Grand potential of free fermions on a two-dimensional net with coordination 4 and 6 at T = 1

The infinite net has sites A, B and C in each cell (r₁,r₂). The bonds are A–B(−1,−1), A–B(−1,1), A–C, A–C(0,−1), B–B(0,1), B–C, B–C(0,−1) and their translates, where a bare letter means cell 0. Spinless fermions hop with the one-particle matrix h, whose elements are −1 on every bond, with site energies −1 on A, B and 1 on C measured from the chemical potential. With Boltzmann's constant 1, bound W = −1/6 − T ln 2 − Ω, where Ω is the grand potential per site.

Bounds are rounded outwards (lower ones down, upper ones up), and the gaps between them come from the printed numbers.

Over h's eigenvalues ε, Ω = ⟨ε⟩/2 − T⟨ln 2cosh(ε/2T)⟩. So W is the mean of g(x) = ln cosh((1/2)√x) over the spectrum of x = h². As a sum of T ln(1 + x/ν²) over Matsubara frequencies ν, g has derivatives of alternating sign. The absolute entries of h map the site weights (2, 3, 2) to (12, 17, 12), at most 6 times as much, so x ≤ 36.

Summing the squares in a row of hᵏ gives the diagonal of h²ᵏ.
At A, h²: 5×1² = 5; h⁴: 5² + 4×2² + 12×1² = 53; h⁶: 2×13² + 10² + 3×9² + 2×5² + 3×4² + 8×3² + 10×2² + 12×1² = 903; h⁸: 53² + 50² + 2×45² + 32² + 2×31² + 2×28² + 2×24² + 2×23² + 2×22² + 2×19² + 4×11² + 2×10² + 4×8² + 8×7² + 9×4² + 8×3² + 6×2² + 10×1² = 19355.
At B, h²: 7×1² = 7; h⁴: 7² + 2×3² + 6×2² + 12×1² = 103; h⁶: 19² + 2×17² + 2×13² + 2×12² + 10² + 2×8² + 4×5² + 4² + 6×3² + 12×2² + 8×1² = 2019.
At C, h²: 5×1² = 5; h⁴: 5² + 2×2² + 12×1² = 45; h⁶: 2×12² + 2×9² + 2×5² + 7×3² + 12×2² + 12×1² = 623; h⁸: 45² + 2×31² + 2×29² + 6×24² + 4×19² + 2×11² + 4×10² + 2×8² + 4×7² + 8×4² + 12×3² + 8×2² + 10×1² = 11773.

For k = 0, 1, …, the moments mₖ = ⟨xᵏ⟩ begin 1, 17/3, 67, 3545/3, 75881/3, 1774307/3, 14486723, 365328587. The means of (36 − x)xᵏ begin 91/3, 137, 3691/3, 51739/3, 957409/3, 6804961.

A Gauss, Radau or Lobatto rule replaces the spectrum by a few weighted nodes with the same moments up to order K, fixing none, one or both ends of x's range as nodes. The others are the roots of a polynomial that is orthogonal under the weight which vanishes at those ends. The rule integrates a Hermite interpolant of g, whose remainder has one sign, so rules with a node at 0 give lower bounds and the others upper bounds.
K = 1: Lobatto gives (91/108) g(0) + (17/108) g(36), so W ≥ 0.363.
   Gauss gives g(17/3), so W ≤ 0.586.
K = 2: Radau gives (314/603) g(0) + (289/603) g(201/17), so W ≥ 0.506.
   Radau gives 0.96347 g(411/91) + (314/8595) g(36) ≈ 0.46464 + 0.08437, so W ≤ 0.550.
K = 3: Lobatto gives 0.4188 g(0) + 0.5646 g(3691/411) + 0.01656 g(36) ≈ 0 + 0.482 + 0.038, so W ≥ 0.520.
   Gauss, from the roots of 157x² − 3609x + 9932, gives 0.8511 g(3.196) + 0.1489 g(19.79) ≈ 0.303 + 0.230, so W ≤ 0.533.
K = 4: Radau, from the roots of 2483x² − 72179x + 335632, gives 0.2770 g(0) + 0.63901 g(5.8120) + 0.083961 g(23.257) ≈ 0 + 0.38226 + 0.14493, so W ≥ 0.5271.
   Radau, from the roots of 10435x² − 199453x + 477578, gives 0.79809 g(2.8065) + 0.195093 g(16.3073) + 0.006816 g(36) ≈ 0.25230 + 0.26210 + 0.01574, so W ≤ 0.5302.
K = 5: Lobatto, from the roots of x² − 26.50437x + 112.1378, gives 0.2479 g(0) + 0.64826 g(5.2846) + 0.1013135 g(21.21978) + 0.0025283 g(36) ≈ 0 + 0.357787 + 0.164132 + 0.005839, so W ≥ 0.52775.
   Gauss, from the roots of 557872x³ − 19960305x² + 161458541x − 236810044, gives 0.607908 g(1.88118) + 0.33124 g(9.0991) + 0.060853 g(24.799) ≈ 0.13297 + 0.28583 + 0.10976, so W ≤ 0.52856.

Gaps are relative to the last row's midpoint, W ≈ 0.528, and some odd K are skipped.
K | W ≥ | W ≤ | gap/W
6 | 0.52811 | 0.52836 | 0.047%
7 | 0.528156 | 0.528226 | 0.013%
8 | 0.528190 | 0.528212 | 0.0042%
10 | 0.5281985 | 0.5282004 | 0.00036%
12 | 0.52819937 | 0.52819955 | 3.4×10⁻⁵%
These rules and 20 exact moments took 0.1 s. The high-temperature series begins with about 0.7083 − 0.3490 + 0.4103 − 0.6665 ≈ 0.1031, with growing terms from the second on. At K = 8, knowing only x ≤ 72 gives W ≤ 0.528218, and having no ceiling W ≤ 0.528226, which multiply the gap by 1.3 and 1.6.

Now reverse the hopping's sign on the A–B(−1,1) bonds.
At A, h²: 5×1² = 5; h⁴: 5² + 3×2² + 12×1² = 49; h⁶: 2×11² + 3×9² + 2×5² + 4² + 4×3² + 8×2² + 16×1² = 635.
At B, h²: 7×1² = 7; h⁴: 7² + 2×3² + 3×2² + 12×1² = 91; h⁶: 19² + 2×13² + 2×12² + 2×11² + 2×5² + 4² + 4×3² + 8×2² + 12×1² = 1375.
At C, h²: 5×1² = 5; h⁴: 5² + 2×2² + 12×1² = 45; h⁶: 2×12² + 2×9² + 3×3² + 8×2² + 18×1² = 527.
The moments become 1, 17/3, 185/3, 2537/3, 38953/3, 636787/3, …, first differing at m₂. With the same K for both models, it takes K = 5 to prove that this lowers Ω, by W ≥ 0.52871 against the old bound, W ≤ 0.52856.